A lower bound from overlapping impurity models for a 12-site piece of the triangular lattice in the attractive Hubbard model

The sites, with one orbital each, lie on a triangular grid:

 1   2   3       4
       5   6   7   8
         9  10
      11  12

The 19 nearest-neighbour bonds are 1–2–3, 5–6–7–8, 9–10, 11–12, 2–5, 3–5, 3–6, 4–7, 4–8, 5–9, 6–9, 6–10, 7–10, 9–11, 9–12 and 10–12. The Hamiltonian is H = −t Σ hᵢⱼ + U Σ nᵢ↑nᵢ↓, where hᵢⱼ = Σσ (c†ᵢσ cⱼσ + h.c.) hops along a bond. Here t = 1 and U = −3, so energies are in units of t.

We bound E₀, the lowest energy of this finite lattice model with 12 electrons, by writing H as small impurity models plus free electrons.

Bounds are rounded outwards (lower ones down, upper ones up, after a tiny safety margin that can shift even round values). Gaps and their percentages come from the printed numbers.

The one-electron levels are −3.761, −2.205, −2.009, −0.830, −0.305, 0.490, 0.722, 1, 1.194, 1.598, 2 and 2.106, so 12 free electrons close a shell below a gap of 0.232. The best determinant found gives −27.175 and a Lanczos vector of spin 0 over 853,776 determinants gives E₀ ≤ −28.470. The difference, 1.295, serves as the correlation energy.

Let P be the spin-summed density matrix of free electrons at a temperature τ. For τ = 1, the best of seven tried for single sites, the chemical potential is 0.19 and the occupations, each rounded from its full value, are 1.96, 1.83, 1.80, 1.47, 1.24, 0.85, 0.74, 0.62, 0.54, 0.39, 0.28 and 0.26. In P, site i is tied to just one other orbital, its bath fᵢ ∝ Σ Pᵢⱼcⱼ over j ≠ i. Since −3n↑n↓ = −1.5(n − 1)² − 1.5(n − 1), we take from H, for each site, the two-orbital piece −1.5(nᵢ − 1)² − vΣσ(c†ᵢσfᵢσ + h.c.) + a(nᵢ − 1) + b(Σσ f†ᵢσfᵢσ − 1), with fᵢ normalized. What remains has no interaction, and the lowest energies of all the parts add up to a lower bound, although the fᵢ overlap. A piece's lowest energy is taken over all electron numbers. Below, fᵢ is row i of 100P, rounded and without its smallest entries, for the first of the equivalent sites; v, a and b are tuned; and the slack is the piece's mean in the symmetry-averaged trial state less its bound.

sites | fᵢ ∝ | v | a | b | energy ≥ | slack
1 | 41c₂ − 4c₆ − 3c₃ − 3c₅ | 0.48 | −0.38 | −0.16 | −2.0411 | 0.024
2 | 41c₁ + 35c₃ + 33c₅ − 5c₆ − 4c₉ − 4c₁₀ − 2c₇ | 0.64 | −0.35 | −0.39 | −2.2401 | 0.103
3 | 35c₂ + 34c₅ + 31c₆ − 6c₉ − 6c₁₀ − 4c₁₂ − 3c₁ − 2c₇ − 2c₁₁ | 0.6 | −0.31 | −0.35 | −2.1670 | 0.113
4, 8 | 40c₈ + 36c₇ − 4c₆ − 4c₁₀ − 2c₉ | 0.59 | −0.27 | −0.33 | −2.1525 | 0.076
5 | 34c₃ + 33c₂ + 31c₉ + 30c₆ − 7c₁₀ − 6c₇ − 6c₁₂ − 3c₁ − 2c₁₁ | 0.64 | −0.33 | −0.42 | −2.2501 | 0.136
6 | 32c₇ + 31c₃ + 31c₁₀ + 30c₅ + 27c₉ − 8c₁₂ − 6c₁₁ − 5c₂ − 4c₁ − 4c₄ − 4c₈ | 0.58 | −0.22 | −0.31 | −2.1411 | 0.153
7 | 36c₄ + 36c₈ + 33c₁₀ + 32c₆ − 6c₅ − 5c₉ − 5c₁₁ − 4c₁₂ − 2c₂ − 2c₃ | 0.69 | −0.24 | −0.4 | −2.3432 | 0.128
9 | 34c₁₁ + 32c₁₂ + 31c₅ + 28c₁₀ + 27c₆ − 6c₃ − 5c₇ − 4c₂ − 2c₄ − 2c₈ | 0.6 | −0.28 | −0.39 | −2.1788 | 0.141
10 | 33c₇ + 33c₁₂ + 31c₆ + 28c₉ − 7c₅ − 6c₃ − 6c₁₁ − 4c₂ − 4c₄ − 4c₈ | 0.61 | −0.32 | −0.36 | −2.1839 | 0.121
11 | 37c₁₂ + 34c₉ − 6c₆ − 6c₁₀ − 5c₇ − 2c₃ − 2c₅ | 0.57 | −0.37 | −0.27 | −2.1401 | 0.110
12 | 37c₁₁ + 33c₁₀ + 32c₉ − 8c₆ − 6c₅ − 4c₃ − 4c₇ | 0.6 | −0.32 | −0.34 | −2.1656 | 0.107

The 12 pieces add up to at least −26.156. H's one-body matrix less theirs has eigenvalues e = −0.776, 0.452, 0.475, 0.552, 0.577 (twice), 0.578, 0.582, 0.754, 1.069, 1.389 and 1.482, and the remainder is Σ e(n − 1) over those orbitals. With 12 electrons Σ e(n − 1) is at least −3.998, so E₀ ≥ −3.998 − 26.156 = −30.154. The 12 pieces' slacks add up to 1.288, which is 76% of the 1.684 between this and the upper bound. The pieces take so much hopping that the gap at the Fermi level shrinks from 0.232 to almost nothing in the remainder.

With P unrounded, τ sets how far the baths reach. A piece can also be a bond with its baths (orthogonalized to it and each other), any one-body terms and tuned shares of U. Each bound is found and verified in about 0.3 s for sites and 1.8 s for bonds, and gaps are shares of the correlation energy.

τ | neighbours' share of Σ Pᵢⱼ², i ≠ j | E₀ ≥ from 12 sites | gap | E₀ ≥ from 19 bonds | gap
0.1 | 83% | −30.979 | 194% | −29.471 | 77%
0.2 | 86% | −30.663 | 169% | −29.463 | 77%
0.3 | 88% | −30.528 | 159% | −29.422 | 74%
0.5 | 92% | −30.337 | 144% | −29.355 | 68%
0.7 | 95% | −30.202 | 134% | −29.311 | 65%
1 | 97% | −30.106 | 126% | −29.289 | 63%
2 | 99.6% | −30.157 | 130% | −29.332 | 67%

Without baths, the bounds and gaps are −35.241 (523%) for sites, −33.367 (378%) for bonds and −31.507 (235%) for triples. At best, −29.289 ≤ E₀ ≤ −28.470. At other U, the best of those temperatures give:

U | best determinant | E₀ ≤ | τ | E₀ ≥ from sites | gap | τ | E₀ ≥ from bonds | gap
−0.5 | −18.7979 | −18.8453 | 0.1 | −19.1047 | 547% | 0.1 | −18.9334 | 186%
−1 | −20.365 | −20.556 | 0.3 | −21.183 | 328% | 0.1 | −20.792 | 124%
−2 | −23.558 | −24.306 | 0.7 | −25.530 | 164% | 0.5 | −24.911 | 81%
−4 | −31.248 | −32.987 | 2 | −34.929 | 112% | 2 | −33.920 | 54%
−8 | −51.680 | −53.410 | 2 | −55.693 | 132% | 2 | −54.315 | 52%